Three strictly correlated electrons in a power-law dot with a dome-shaped core

In the continuous plane, three electrons have a density ρ that is the sum of a part ∝ (1 − r²/4) for r < 2, holding 0.5, and a part ∝ (1 + r²/16)⁻⁴, holding 2.5. Pairs at distance d repel with w = 1/d − 1/√(d² + 16). V is the least mean repulsion of any plan, a joint distribution of the 3 positions with density ρ.

Bounds on V are rounded outwards (lower ones down, upper ones up), and percentages come from the printed numbers unless stated otherwise.

A first bound uses only ∫r²ρ = 0.5·(4/3) + 2.5·8 = 62/3. As Σ_{i<j} d² = 3Σ|r_i|² − |Σr_i|², the mean d² of the 3 pairs is at most 1·(62/3) ≈ 20.7, and since w is falling and convex in d², V is at least 3 times w at that d²: V ≥ 0.164.

Upper bounds. The mean number N(r) within r is 1, 2 at r = 1.31, 2.39. Cut ρ into 1200 thin annuli of equal weight, deal them into 400 equally likely configurations, optimize each one's angles and rotate it at random. Placing electrons at N(r) = t, 1 + t, 2 + t for 0 < t < 1 gives V ≤ 0.36339, the zigzag t, 2 − t, 2 + t gives 0.32950, and annealing the deal gives 0.32603 (2 s).

Lower bounds. Suppose w ≥ g = u(r) + u(r′) + Σ_{l≤L} K_l(r, r′) cos lθ at all radii and mutual angles θ, where each kernel K_l is positive semidefinite. Summed over all pairs and self-pairs, its term is a sum of squared multipole moments, which average at least those of ρ (zero for l > 0). So V ≥ 2∫ρu + ½∬ρρK₀ − ½Σ∫ρK_l(r, r). A semidefinite program finds g in 18 radial splines, and interval arithmetic checks it everywhere, lowering it slightly where needed. Gaps to the best plan are relative to its repulsion:
L | unknowns | V ≥ | gap | time | g at r = r′ = 1.8
0 | 171 | 0.27193 | 17% | 3 s | 0.092
1 | 342 | 0.32536 | 0.21% | 5 s | 0.165 + 0.083 cos θ
2 | 513 | 0.32537 | 0.20% | 5 s | 0.165 + 0.084 cos θ
3 | 684 | no gain | 0.20% | 6 s | 0.165 + 0.083 cos θ
Terms of g under 0.0005 in size are left out.

So 0.32537 ≤ V ≤ 0.32603. What follows is uncertified. In the best plan, multipole fluctuations account for 22% of the unrounded gap (l = 0), 17% (l = 1) and 5% (l = 2). The rest is any other l, w − g on the plan's pairs, and discretization.

The bound's derivative approximates the Kantorovich potential v = δV/δρ; a trap −v would balance the repulsion. The last three columns are averages over the best plan, for an electron at r and for the count within r:
r | N(r) | ρ | v − v(4.6) | outward force | distance to nearest neighbour | count's variance
0.54 | 0.20 | 0.21 | 0.453 | 0.12 | 2.6 | 0.16
0.97 | 0.60 | 0.18 | 0.392 | 0.15 | 2.4 | 0.24
1.2 | 0.86 | 0.16 | 0.356 | 0.16 | 2.4 | 0.16
1.5 | 1.22 | 0.12 | 0.308 | 0.16 | 2.6 | 0.29
1.8 | 1.54 | 0.086 | 0.260 | 0.15 | 2.8 | 0.28
2.1 | 1.80 | 0.056 | 0.216 | 0.14 | 2.8 | 0.45
2.5 | 2.07 | 0.040 | 0.163 | 0.12 | 2.9 | 0.35
3.1 | 2.39 | 0.023 | 0.0978 | 0.093 | 3.2 | 0.24
4.6 | 2.80 | 0.0051 | 0 | 0.043 | 4.8 | 0.16

How closely the rounded series for g follow w at r = r′ = 1.8:
θ | w | L = 1 | L = 2 | L = 3
15° | 1.880 | 0.245 | 0.246 | 0.245
30° | 0.830 | 0.237 | 0.238 | 0.237
45° | 0.489 | 0.224 | 0.224 | 0.224
60° | 0.328 | 0.207 | 0.207 | 0.207
75° | 0.237 | 0.186 | 0.187 | 0.186
90° | 0.182 | 0.165 | 0.165 | 0.165
105° | 0.147 | 0.144 | 0.143 | 0.144
120° | 0.124 | 0.124 | 0.123 | 0.124
150° | 0.099 | 0.093 | 0.092 | 0.093
180° | 0.092 | 0.082 | 0.081 | 0.082

Each program's dual is a relaxed pair distribution. In any plan 3 + 2⟨Σ_{i<j} cos lθ⟩ is a mean square, but these distributions need to keep it nonnegative only for l ≤ L:
l | L = 1 | L = 2 | L = 3 | plan
1 | 0.3 | 0.3 | 0.3 | 0.3
2 | 0.4 | 0.5 | 0.5 | 0.5
3 | 6 | 6 | 6 | 6
4 | 2.4 | 2.2 | 2.1 | 4
5 | 2.0 | 2.2 | 2.3 | 0.9
6 | 3 | 3 | 3 | 4

Some of the plan's configurations, as radii and angles from the outermost, with their repulsion before rounding:
3.1 at 0°, 2.5 at 126°, 0.38 at 259°: repulsion 0.320
2.6 at 0°, 2.4 at 116°, 0.67 at 242°: repulsion 0.359
3.9 at 0°, 1.6 at 109°, 0.88 at 265°: repulsion 0.320
5.8 at 0°, 1.3 at 100°, 1.1 at 271°: repulsion 0.265
4.9 at 0°, 1.2 at 98°, 1.2 at 264°: repulsion 0.287